The order of the low levels of two electrons on charges 3/2 and 3/4 at R = 4 bohr

Two electrons move in the continuum around fixed point charges: X(1) and X(2) are a distance R apart, where R = 4. In atomic units Ĥ = h₁ + h₂ + 1/r₁₂, with h = −∇²/2 − (3/2)/r_X(1) − (3/4)/r_X(2). Energies omit the Coulomb energy among the centres, (9/8)/4 ≈ 0.281. The point group is C∞v, of whose rotations about the z axis only multiples of 45° are used to sort the states. Levels are numbered 1¹Σ⁺, 2¹Σ⁺, … in each sector. How much of their order can be proved?

Bounds are rounded outwards (lower ones down, upper ones up). Gaps come from the printed numbers.

The states of h below −0.13 are counted by the eigenvalues above 1 of its Birman–Schwinger kernel. Expanding that in 1300 Sturmians, with a bound on the rest, shows that eigenvalue number 30 is at most 0.976, so there are only 29: 9×σ + 6×π + 3×δ + φ. Gaussian orbitals |i⟩ approximate those, and 4×σ + 2×π more allow for correlation. Bounds on their residuals prove h ≥ Σ eᵢ|i⟩⟨i| − 0.13(1 − P), where P projects on all 37. These are the main ones used below, with their radius about the centre of charge, their mean inverse distance from each kind of centre (which shows where they sit) and their e:

orbital | √⟨r²⟩ | ⟨1/r_X(1)⟩ | ⟨1/r_X(2)⟩ | e
1σ | 1.73 | 1.50 | 0.25 | −1.3145
2σ | 2.94 | 0.32 | 0.75 | −0.6634
1π | 3.41 | 0.39 | 0.25 | −0.4531
3σ | 4.48 | 0.40 | 0.17 | −0.4061
5σ | 6.3 | 0.19 | 0.26 | −0.2767

Without repulsion a configuration has its bare energy, the sum of its e. A state with an electron outside P is only known to lie above −1.3145 − 0.13 = −1.4445, a ceiling on every bound from these orbitals. Bazley's projection restores part of the repulsion: by Cauchy–Schwarz, 1/r₁₂ is at least the operator that is (Q r₁₂ Q)⁻¹ on a set Q of configurations and 0 elsewhere, so that replacement lowers every level. Here Q holds all 1369 products, and the true Ĥ in the same space gives upper bounds (10 s). Each gap is relative to the level's distance below the one-electron ion at −1.314.

level | leading configuration (uncertified) | its bare energy | lower | upper | gap
1¹Σ⁺ | (1σ)² 77% | −1.3145 − 1.3145 = −2.6290 | −1.894 | −1.849 | 8.4%
1³Σ⁺ | 1σ 2σ 95% | −1.3145 − 0.6634 = −1.9779 | −1.714 | −1.710 | 1.0%
2¹Σ⁺ | 1σ 2σ 76% | −1.3145 − 0.6634 = −1.9779 | −1.690 | −1.677 | 3.6%
1³Π | 1σ 1π 66% | −1.3145 − 0.4531 = −1.7676 | −1.483 | −1.479 | 2.4%
1¹Π | 1σ 1π 56% | −1.3145 − 0.4531 = −1.7676 | −1.476 | −1.472 | 2.5%
2³Σ⁺ | 1σ 3σ 58% | −1.3145 − 0.4061 = −1.7206 | −1.466 | −1.462 | 2.7%
3¹Σ⁺ | 1σ 5σ 44% | −1.3145 − 0.2767 = −1.5912 | −1.456 | −1.451 | 3.6%

The same calculation puts every other level at −1.445 or above, so exactly 3·1 + 1·2 + 2·3 + 1·6 = 17 states lie lower, counting each level's spin and spatial degeneracy. The proved order is 1¹Σ⁺ < 1³Σ⁺ < 2¹Σ⁺ < 1³Π < 1¹Π < 2³Σ⁺ < 3¹Σ⁺.

Separate Temple–Lehmann bounds with correlated Gaussians narrow 1¹Σ⁺ to [−1.85592975, −1.85592191], 1³Σ⁺ to [−1.71087320, −1.71086765], 2¹Σ⁺ to [−1.679537, −1.679510] and 1³Π to [−1.480490, −1.480272].

Where one configuration makes up at least half of both a triplet and a singlet of the same symmetry, the best of these enclosures test Hund's rule. The means are those of the pure configuration in each spin:

configuration | levels | ⟨r₁₂⟩ | ⟨1/r₁₂⟩ | singlet − triplet | lower level
1σ 2σ | 1³Σ⁺, 2¹Σ⁺ | 3.93, 3.83 | 0.287, 0.323 | [0.03133065, 0.03136320] | triplet
1σ 1π | 1³Π, 1¹Π | 3.41, 3.22 | 0.352, 0.408 | [0.004272, 0.008490] | triplet